Bose–Hubbard model on the simple orthorhombic lattice at filling 1/2

Each site of the infinite simple orthorhombic lattice holds any number of bosons, n = b†b. A site has 2 a-axis bonds, 2 b-axis bonds and 2 c-axis bonds.
H = −Σ_a-axis K_ij − 2 Σ_b-axis K_ij − ¼ Σ_c-axis K_ij + Σ u_i, with K_ij = b_i†b_j + h.c. and u = 5n(n − 1).
Bound e, the lowest energy per site at mean density ⟨n⟩ = 1/2.

Bounds and percentage ranges are rounded outwards (lower ends down, upper ends up). Gaps and other percentages come from the printed numbers.

Anderson's bound writes H as a sum of overlapping cluster Hamiltonians h, each at least its lowest level. A chemical potential handles the density: replacing u by v = u + 2.5n shifts e by 1.25. Each h conserves N = Σ n, so small N can be diagonalized (levels at or near the minimum are rounded down, to certified floors). For the tail of large N, h is bounded by a sum of one-site floors, since ±K_ij ≤ n_i + n_j.
An a-axis bond has h = −K₁₂ + (2/13)(v₁ + v₂). On |1, 1⟩, |2, 0⟩ (symmetrized) it is [10/13, −2; −2, 30/13]. For N = 0…2 the lowest levels are 0, −0.6154, −0.604. For whole n the floor is (10/13)n² − (18/13)n ≥ n − 22/13 on each end, so h ≥ N − 44/13, which is at least −0.3847 from N = 3 on.
A b-axis bond has 2 times the h of an a-axis bond.
A c-axis bond has 1/4 times the h of an a-axis bond.
So e ≥ −1.25 − 0.6154 − 1.2308 − 0.1539 ≥ −3.251.

For the star of bonds around a site, let h be 0.55u + 1.87n at the centre, plus the mean of 0.15u + 0.53n − K over its 2 a-axis neighbours, plus the mean of 0.27u + 1.19n − 2K over its 2 b-axis neighbours, plus the mean of 0.03u + 0.11n − 0.25K over its 2 c-axis neighbours. For N = 0…7 the lowest levels are 0, −0.548, −0.77, −0.838, −0.8395, −0.789, −0.678, −0.51, and none is below −0.287 from there to N = 14. For whole n the floor is 2.75n² − 4.13n ≥ 0.6n − 1.98 on the centre, 0.375n² − 0.61n ≥ 0.6n − 0.92 on each of 2 tips, 0.675n² − 1.08n ≥ 0.6n − 1.005 on each of 2 tips and 0.075n² − 0.145n ≥ 0.6n − 1.85 on each of 2 tips, so h ≥ 0.6N − 9.53, which is at least −0.53 from N = 15 on. The stars add up to H with u replaced by u + 3.7n, so e ≥ −1.85 − 0.8395 ≥ −2.690.

Trial states bound e from above. The best Gutzwiller product of one-site states that was found has probabilities P(0), P(1), … ≈ 0.546, 0.409, 0.044, 0.001, <0.001, … with |⟨b⟩| = 0.67. From its unrounded amplitudes, on-site energy 0.477 and hopping −2.96 give e ≤ −2.483. Products of clusters of 2 sites, holding 1/2 of the b-axis bonds, give −2.502. Those of 4 sites, holding 3/4 of the b-axis bonds, give −2.515.

In the table, a cluster's bonds first have equal weights within a class, each with its share of its ends. Then each u, n and bond gets its own weight. The chemical potential is optimized for every entry. Sectors up to the listed N are certified one by one, on symmetric states, which hold the lowest level by Perron–Frobenius. Gaps from the reweighted bounds to −2.515 are relative to T = 2.96, the size of the hopping energy in the cluster product.
clusters | sites | N ≤ | states in the largest sector | e ≥ (equal) | e ≥ (reweighted) | gap | seconds
bonds | 2, 2, 2 | 24 | 13 | −3.251 | −3.251 | 25% | 0.3
4-rings | 4, 4, 4 | 6 | 24 | −2.922 | −2.853 | 11% | 0.2
stars | 7 | 15 | 10560 | −2.697 | −2.689 | 5.9% | 6

Once averaged over the lattice's symmetries, a state has the same ⟨n⟩, ⟨u⟩ and ⟨K⟩ throughout each class, and reweighting exploits that. The optimum of the equally weighted stars has these uncertified averages:
part | averages | its best share of the class's u or K
α: 1 site of degree 6 | ⟨n⟩ = 0.52, ⟨u⟩ = 0.39 | 0.55
β: 2 sites of degree 1 | ⟨n⟩ = 0.46, ⟨u⟩ = 0.28 | 0.15
γ: 2 sites of degree 1 | ⟨n⟩ = 0.52, ⟨u⟩ = 0.33 | 0.27
δ: 2 sites of degree 1 | ⟨n⟩ = 0.26, ⟨u⟩ = 0.07 | 0.03
2 a-axis bonds α–β | ⟨K⟩ = 0.91 | 1.00
2 b-axis bonds α–γ | ⟨K⟩ = 0.98 | 1.00
2 c-axis bonds α–δ | ⟨K⟩ = 0.67 | 1.00
After reweighting, ⟨u⟩ = 0.34 on sites, ⟨K⟩ = 0.92 on a-axis bonds, ⟨K⟩ = 0.95 on b-axis bonds and ⟨K⟩ = 0.85 on c-axis bonds. Leaving the weights of n or of u unoptimized gives −2.691 or −2.690. With all weights free, also making equivalent sites agree on every P(n) up to n = 4 adds nothing visible. At the reweighted optimum (−2.689) the 7-site cluster has N = 3 and 4 with weights 0.50 and 0.50, and P(n) ≈ 0.534, 0.432, 0.033, 0.001, <0.001, … on a site of degree 6, against 0.543, 0.415, 0.041, 0.001, <0.001, … in the cluster product. Thus −2.689 ≤ e ≤ −2.515, and the Gutzwiller bound is too high by 1.0% to 7.0% of T.

With the hopping scaled by s, using reweighted 4-rings:
s | e ≥ | Gutzwiller e ≤ | its largest |⟨b⟩|
1/4 | −0.638 | −0.475 | 0.58
1/2 | −1.344 | −1.076 | 0.63
3/4 | −2.088 | −1.757 | 0.66
5/4 | −3.632 | −3.233 | 0.68
3/2 | −4.419 | −3.998 | 0.69
2 | −6.009 | −5.557 | 0.70
As e is concave in s, the true hopping energy at s = 1 is at least (−6.009 + 2.515)/1 = −3.494 and at most (−2.515 + 0.638)/0.75 < −2.502.